Boundary terms in a cluster bound for the Kondo lattice model on the two-leg ladder at n = 7/8

Spin-½ electrons move on an infinite one-dimensional lattice with sites A and B in each cell. Each site i also has a localized spin ½, labelled i′. Each cell's bonds, with the far end's cell offset in brackets, are of two types:
  α (legs): A–A(1), B–B(1), with t = 1
  β (rungs): A–B, with t = 0.7
Each site has three bonds.

  H = −Σ_bonds t T_ij + Σ_sites J_K S_i·S_i′,

with T_ij = Σ_σ (c†_iσ c_jσ + h.c.), n_i = n_i↑ + n_i↓ and S_i the spin at i. Here J_K = −2. There are n = 7/8 electrons per site, or 7/4 per cell, and e is the ground-state energy per site.

Take the cluster A0 A1 B1 A2, with sites numbered 1 to 4 in that order. Sites are named by position, so B1 is site B of cell 1. Which equalities between the means of equivalent operators raise its lower bound on e most, starting from equal weights?

Bounds are rounded outwards (lower ones down, upper ones up). Gaps and percentages come from the printed numbers.

Averaging a ground state over the lattice's symmetries keeps its energy and gives equivalent terms equal means. All sites are equivalent. So if a cluster operator h has the same total coefficient, for each type of term, as one cell of H − μ Σ n_i, then 2e − 1.75μ = ⟨h⟩, which is at least the lowest level λ of h over all sectors of particle number and Sᶻ. Each bound has its own best μ, and a cluster's means refer to a mixture of the lowest states of h with the right density. The cluster has the bonds α 12 24, β 23. Equal weights give
  h = −(T_12 + T_24) − 0.7 T_23 − (S_1·S_1′ + S_2·S_2′ + S_3·S_3′ + S_4·S_4′) − μ[0.5(n_1 + n_2 + n_3 + n_4)],
and e ≥ −1.8063 at μ ≈ −0.42. The largest sector has 346 states. Some of the means that should agree are (uncertified)
  S_1·S_1′ 0.127, S_2·S_2′ 0.059, S_3·S_3′ 0.208;
  n_1 0.770, n_2 0.983, n_3 0.977.

Upper bounds come from trial states. Uncorrelated sites, filled at random so as to minimize just the on-site terms, have energy −0.4375. A Fermi sea among frozen local spins (hardly any net spin) gives e ≤ −1.4169. Matrix-product states of bond dimension 16, 40 and 100 give e ≤ −1.3421, −1.4207 and −1.4382, the last with Sᶻ = 1/2 per cell. A gap is the distance from a lower bound to −1.4382, relative to the energy −0.4375 + 1.4382 = 1.0007 gained over the uncorrelated sites.

If operators F and G are equivalent in the lattice, a multiple of F − G may be added to h, and the best one forces ⟨F⟩ = ⟨G⟩. Below, operators are averaged over the permutations generated by (1 4). We write d_i = n_i↑ n_i↓ and X_ij = Σ_σ (c†_iσ c_jσ + h.c.) n_i,−σ. For the five types of operator whose means disagree most, among simple ones on up to three orbitals, imposing just the most violated relation gives
  S_2·S_3′ − S_2′·S_3, with mean 0.284: e ≥ −1.8046;
  n_3 S_2·S_3′ − n_2 S_2′·S_3, with mean 0.272: e ≥ −1.8046;
  n_2 − n_1, with mean 0.213: e ≥ −1.8028;
  d_2 − d_3, with mean 0.168: e ≥ −1.7764;
  n_3 d_2 − n_2 d_3, with mean 0.159: e ≥ −1.7812.
Each step below makes such trials and keeps the best, reoptimizing all coefficients. An arrow is a translation, and ~ another symmetry.
step | F | G | their sites | ⟨F⟩, ⟨G⟩ before | both after | lower bound | its rise as a share of the starting gap
1 | d_2 | d_3 | A1 ~ B1 | 0.235, 0.067 | 0.185 | −1.7764 | 8.1%
2 | S_3·S_3′ | S_2·S_2′ | B1 ~ A1 | 0.182, 0.059 | 0.077 | −1.7619 | 3.9%
3 | n_2 | n_3 | A1 ~ B1 | 0.929, 0.771 | 0.912 | −1.7486 | 3.6%
4 | d_2 | d_1 | A1 → A0 | 0.192, 0.098 | 0.140 | −1.7351 | 3.7%
5 | X_12 | X_21 | A0 A1 ~ A1 A0 | 0.561, 0.465 | 0.508 | −1.7190 | 4.4%
6 | S_1·S_1′ | S_2·S_2′ | A0 → A1 | 0.128, 0.088 | 0.109 | −1.7073 | 3.2%
7 | n_3 | n_1 | B1 ~ A0 | 0.890, 0.860 | 0.875 | −1.7050 | 0.6%
8 | n_1 S_1′·S_2′ | n_2 S_1′·S_2′ | A0 A1 ~ A1 A0 | −0.280, −0.311 | −0.342 | −1.7046 | 0.1%
9 | n_1 S_1′·S_2 | n_2 S_1·S_2′ | A0 A1 ~ A1 A0 | −0.075, −0.112 | −0.056 | −1.7038 | 0.2%
10 | X_31 | X_13 | B1 A0 ~ A0 B1 | 0.124, 0.093 | 0.119 | −1.7037 | 0.03%
11 | d_2 S_2′·S_3′ | d_3 S_2′·S_3′ | A1 B1 ~ B1 A1 | −0.014, −0.051 | 0.001 | −1.7037 | 0%

At step 3 the largest mismatch, 0.199 between n_3 S_1′·S_3′ and n_1 S_1′·S_3′, would have gained 0.0016, against 0.0133 for the one kept. Steps 1, 4, 5, 8, 9, 10 and 11 bring in operators that h did not contain. Rounded to three decimals, the final certificate, at μ = −0.287, adds to h
  −0.017(d_2 − d_3) + 0.997(S_3·S_3′ − S_2·S_2′) + 0.349(n_2 − n_3) + 0.206(d_2 − d_1) + 0.122(X_12 − X_21) + 1.531(S_1·S_1′ − S_2·S_2′) + 0.199(n_3 − n_1) + 0.057(n_1 S_1′·S_2′ − n_2 S_1′·S_2′) + 0.105(n_1 S_1′·S_2 − n_2 S_1·S_2′) + 0.009(X_31 − X_13) + 0.001(d_2 S_2′·S_3′ − d_3 S_2′·S_3′).
With 0, 1, 2, … electrons the lowest levels are about 0.00, −1.80, −2.903, −2.905, −2.905, −2.901, −2.882, −1.46, 1.15. The proved minimum gives e ≥ [−2.9054 − 0.287 × 1.75]/2 ≥ −1.7039. A separate certificate, not shown, has less rounded coefficients, and its own minimum over all particle numbers gives −1.7037.

Optimizing the weights of H's terms imposes 4 relations and gives −1.7062. Whole families (on any orbitals, primed or not), with S_ij = ½ c†_i σ c_j + h.c. (σ being the Pauli matrices), add to that:
family | more relations | lower bound | share of that gap closed
+ S_k·S_ij | 3 | −1.7034 | 1.0%
+ n_k S_i·S_j | 9 | −1.7039 | 0.9%
+ d_k S_i·S_j | 9 | −1.7040 | 0.8%
+ n_i d_j | 3 | −1.7056 | 0.2%
+ X_ij | 3 | −1.7056 | 0.2%
+ d_i | 2 | −1.7061 | 0.04%
+ the families on up to two orbitals together | 11 | −1.7047 | 0.6%
+ the families on up to three orbitals together | 32 | −1.7005 | 2.1%
The single families' largest mismatches at the optimized weights are S_1′·S_13 −0.014 against S_3′·S_13 −0.064; n_1 S_1′·S_2 −0.071 against n_2 S_1·S_2′ −0.183; d_1 S_1′·S_2 0.001 against d_2 S_1·S_2′ −0.023; n_1 d_3 0.160 against n_3 d_1 0.126; X_12 0.534 against X_21 0.509; d_3 0.163 against d_1 0.133.
The family S_i·S_j, with three relations, gains next to nothing alone and has no row. The last row took 2 s from a warm start, and the eleven chosen relations reach 97% of its gain over their starting point.

The gap 0.2623 of the best bound splits among the terms of H by the difference of their uncertified means:
term | coefficient per site | mean in the bound | in the best trial state | part of the gap
S_i·S_i′ | −2 | 0.1070 | 0.1075 | −0.0010
T_ij on α bonds | −1 | 1.1903 | 1.0567 | 0.1336
T_ij on β bonds | −0.35 | 0.8463 | 0.4758 | 0.1297

Result: −1.7005 ≤ e ≤ −1.4382, a gap of 26%. The lower bound comes from adding the families on up to three orbitals together, by a separate certificate that is not shown. The best mean-field energy found, −1.4169, is too high by 0.0213 to 0.2836.